Randomly cut springs in a harmonic face-centred cubic lattice: the zero-point energy

Atoms of mass 1 on the infinite face-centred cubic lattice have one displacement x each. A site has 12 neighbours. A bond costs ½K(x_i − x_j)², with K = 1. Independently, with probability 1/2, each bond is removed.
Bound the quantum ground-state energy per atom, e, with ħ = 1.

Bounds and ranges, including those in percent, are rounded outwards (lower ends down, upper ends up). Gaps and other percentages come from the printed bounds.

Let ξ = 1 or 0 be the factor on a bond's stiffness, so that ξ_k = ⟨ξᵏ⟩ = 1/2 for every k ≥ 1. With D the force-constant matrix in mass-weighted coordinates, e = ½ tr √D per atom. This is 1.70660 to 1.70663 if every ξ = 1, and 0 if every ξ = 0. It is jointly concave in the ξ's and, as a trace norm, jointly convex in their square roots. By Jensen's inequality, the uniform crystal with ξ = 1/2 gives e ≤ 1.207, and that with ξ = 1/4 = ⟨√ξ⟩² gives e ≥ 0.853. The latter is also the energy of two pure domains, up to rounding.

At most μ₀ = 1 mode per atom can have ω > 0. The moments μ_k = tr Dᵏ per atom are sums over closed walks on the springs. Staying on one has the weight K(1/m_i + 1/m_j), and stepping to another at the same atom ±K/m. Using one bond j times brings a factor ξ_j:
μ₁ = 12ξ₁ = 6
μ₂ = 24ξ₂ + 132ξ₁² = 45
μ₃ = 48ξ₃ + 792ξ₁ξ₂ + 1272ξ₁³ = 381
μ₄ = 96ξ₄ + 2112ξ₁ξ₃ + 1188ξ₂² + 15720ξ₁²ξ₂ + 10224ξ₁⁴ = 3477

Now 2e sums ω over the modes, and μ_k sums ω²ᵏ. By Hölder's inequality, e ≤ ½√(μ₀μ₁) ≤ 1.2248 and e ≥ ½√(μ₁³/μ₂) ≥ 1.0954. Polynomials that are nonnegative for ω ≥ 0 and have no odd power beyond ω, summed over the modes, do better:
(ω − 2)²(ω − 3)²(ω² + 10ω + 31) = ω⁶ − 32ω⁴ + 583ω² − 1500ω + 1116 ≥ 0, so 3000e ≤ 1116μ₀ + 583μ₁ − 32μ₂ + μ₃, or e ≤ 1.1850.
ω(ω − 2)²(ω − 3)²(31ω³ + 310ω² + 1111ω + 1500) = 31ω⁸ − 842ω⁶ + 8623ω⁴ − 50004ω² + 54000ω ≥ 0, so 108000e ≥ 50004μ₁ − 8623μ₂ + 842μ₃ − 31μ₄, or e ≥ 1.1574.

Such polynomials with n double roots need the moments up to μ_2n, and the best roots are Gauss nodes. The moments are exact, from an expansion in the fluctuations of ξ with the listed number of terms.
n | μ_2n/μ_(2n−1) | terms | e ≥ | e ≤ | gap/upper bound | seconds from n − 1 to n
2 | 9.13 | 877 | 1.1601 | 1.1844 | 2.1% | 0.008
3 | 9.97 | 21217 | 1.1726 | 1.1802 | 0.64% | 0.08
4 | 10.5 | 496618 | 1.17620 | 1.17919 | 0.25% | 3
In all, 1.17620 ≤ e ≤ 1.17919.

The random mixture lies 37.8% to 38.2% above two pure domains. At other probabilities, with n = 3:
probability | μ₁ | μ₂ | e ≥ | e ≤ | excess over domains
0.1 | 10.8 | 128.52 | 1.6125 | 1.6158 | 4.9% to 5.2%
0.25 | 9 | 92.25 | 1.4637 | 1.4678 | 14.3% to 14.7%
0.75 | 3 | 14.25 | 0.7685 | 0.7946 | 80.1% to 86.3%
0.9 | 1.2 | 3.72 | 0.3788 | 0.3919 | 121.9% to 129.7%